Weighted clusters for the spin-3/2 Heisenberg model on the stacked honeycomb lattice, J = (−0.4, 1)

Spins 3/2 sit on the infinite stacked honeycomb lattice (identical layers directly above each other). Its 3D cell has two sites (A1, A2), and A2(−1,0,0) is A2 shifted by (−1,0,0) cells. Each cell's five bonds form two symmetry classes:
class 1, J₁ = −0.4: A1–A2, A1–A2(−1,0,0), A1–A2(0,−1,0) (in a layer, making sheets)
class 2, J₂ = 1: A1–A1(0,0,1), A2–A2(0,0,1) (between layers, making chains)
H = Σ J Sᵢ·Sⱼ counts each bond once, with ħ = 1. Bound the ground-state energy per site, e.

Bounds are rounded outwards (lower ones down, upper ones up), and a tiny safety margin can shift even round values. Gaps and percentages come from the printed numbers.

Let c₁, c₂ be the means of ⟨S·S⟩ over each class. Then e = −0.6 c₁ + c₂. Adding angular momenta shows −c₁ ≥ −9/4 on a bond and 2c₂ ≥ −6 on a two-arm star (A1, A1(0,0,1), A1(0,0,−1)). Multiplying by 0.6 and 0.5 and summing gives e ≥ −4.3500.

Any state bounds e from above. These repeat a unit along the given cell vectors, perhaps with commuting or disjoint gates on top, so that interval arithmetic can evaluate them on the infinite lattice.
optimized unit | repeated by | e ≤
four unentangled spins | (1,0,0) (0,1,0) (0,0,2) | −3.6 + 10⁻⁶
four spins with 10 commuting gates exp(−iθSᶻSᶻ), one a bond, in local axes | (1,0,0) (0,1,0) (0,0,2) | −3.8522
one 8-site and two 6-site clusters | (2,−1,−2) (1,0,2) (1,−2,0) | −3.8172
one 8-site cluster joined by two 2-site gates | (1,0,0) (0,1,0) (0,0,4) | −3.8785

For Anderson's cluster bound, spread one cell's total couplings, −1.2 for c₁ and 2 for c₂, over the matching terms in a cluster, to make an operator W. Averaged over its symmetry copies, ⟨W⟩ = 2e in the ground state, so e ≥ λ/2 for its lowest eigenvalue λ. The weights can be tuned, and other terms added with weights that cancel over equivalent places, since neither changes that average. These are five of 16 clusters tried with tuned weights, each the best trade-off of bound and simplicity in its size range, except IV, picked as a weaker contrast:
I, A1 with three of its five neighbours: A1, A2, A1(0,0,1), A1(0,0,−1)
II, A1 with two of its five neighbours and two further sites: A1, A1(0,0,1), A1(0,0,−1), A2(0,0,1), A2(0,0,−1)
III, a class-1 bond with four of its eight neighbours: A1, A2, A1(0,0,1), A1(0,0,−1), A2(0,0,1), A2(0,0,−1)
IV, A1 with its five neighbours: A1, A1(0,0,1), A1(0,0,−1), A2, A2(−1,0,0), A2(0,−1,0)
V, a square with four of its twelve neighbours: A1, A2, A2(0,0,1), A1(0,0,1), A1(0,0,−1), A2(0,0,−1), A1(0,0,2), A2(0,0,2)

The table has certified lower bounds on e, with the number of free weights in brackets. The gap is from a row's best bound to the best trial state's energy, relative to that energy's magnitude, 3.8785.
cluster | sites | bonds by class | equal weights | tuned weights | added pair terms | added four-site terms | gap | seconds
I | 4 | 1+2 | −4.3501 | none free | none free | none free | 12% | <0.1
II | 5 | 2+2 | −4.1937 | none free | −4.1937 (2) | none free | 8.1% | <0.1
III | 6 | 3+4 | −4.1251 | −4.0822 (1) | −4.0822 (2) | none free | 5.3% | 0.3
IV | 6 | 3+2 | −4.1673 | none free | none free | none free | 7.4% | <0.1
V | 8 | 4+6 | −4.1380 | −4.0818 (2) | −4.0818 (6) | not run | 5.2% | 8
On V, tuned weights close 22% of the gap from −4.1380 and added pair terms none.

Number the sites of III from 1 to 6. Each row's terms share its weight evenly.
for | terms | equal weight | mean in a ground state of that W | tuned weight
c₁ | 1–2 | −0.4 | 2.038 | −1.57
c₁ | 3–5, 4–6 | −0.8 | 2.143 | 0.37
c₂ | 1–3, 1–4, 2–5, 2–6 | 2 | −2.860 | 2
Equal weights let c₁ be 2.038 on 1–2 but 2.143 on the equivalent 3–5. Tuning gives these two terms the weights −1.6 and 0.19, and both means become 2.140 in a mixture of the tuned W's lowest states. For total Sᶻ = 0, 1, 2, 3, 4, W's lowest levels are −8.1672, −8.1672, −8.1672, −8.1643, −7.1162, and no other sector goes below the least of them. With these rounded weights, interval Cholesky factorization proves W ≥ −8.1672, so e ≥ −4.0836. The table's −4.0822 comes from a separate certificate, with the weights tuned to seven decimals.

The best lower bound is the table's entry for V with tuned weights, whose certificate isn't printed. So −4.0818 ≤ e ≤ −3.8785, which is 0.2785 to 0.4818 below the unentangled state's −3.6. Quantum Monte Carlo on 864 sites at temperature 1/20 gives an uncertified −3.9008 ± 0.0010, 89% of the way from the lower bound to the upper.
uncertified mean | optimum of cluster V | best trial state | difference × coefficient in e
c₁ | 2.1406 | 2.0442 | 0.0578
c₂ | −2.7974 | −2.6521 | 0.1453
The last column adds up to 0.2031, which differs from cluster V's gap of 0.2033 owing to rounding.

Retuning cluster III, without added terms, at other values of J₁ gives these bounds, beside its uncertified means:
J₁ | e ≥ | c₁ | c₂
−1 | −6.0565 | 2.22 | −2.73
−0.8 | −5.3919 | 2.21 | −2.74
−0.6 | −4.7322 | 2.19 | −2.76
−0.2 | −3.4573 | 1.99 | −2.86
0 | −3.0001 | 0.00 | −3.00
0.4 | −4.4040 | −2.83 | −2.71
Used as a trial state at another J₁, the original ground state has energy e + (1.5 c₁)(J₁ + 0.4), which can't be below that row's bound. Since e ≤ −3.8785, J₁ = 0 gives c₁ ≥ (−3.0001 + 3.8785)/0.6 ≥ 1.464.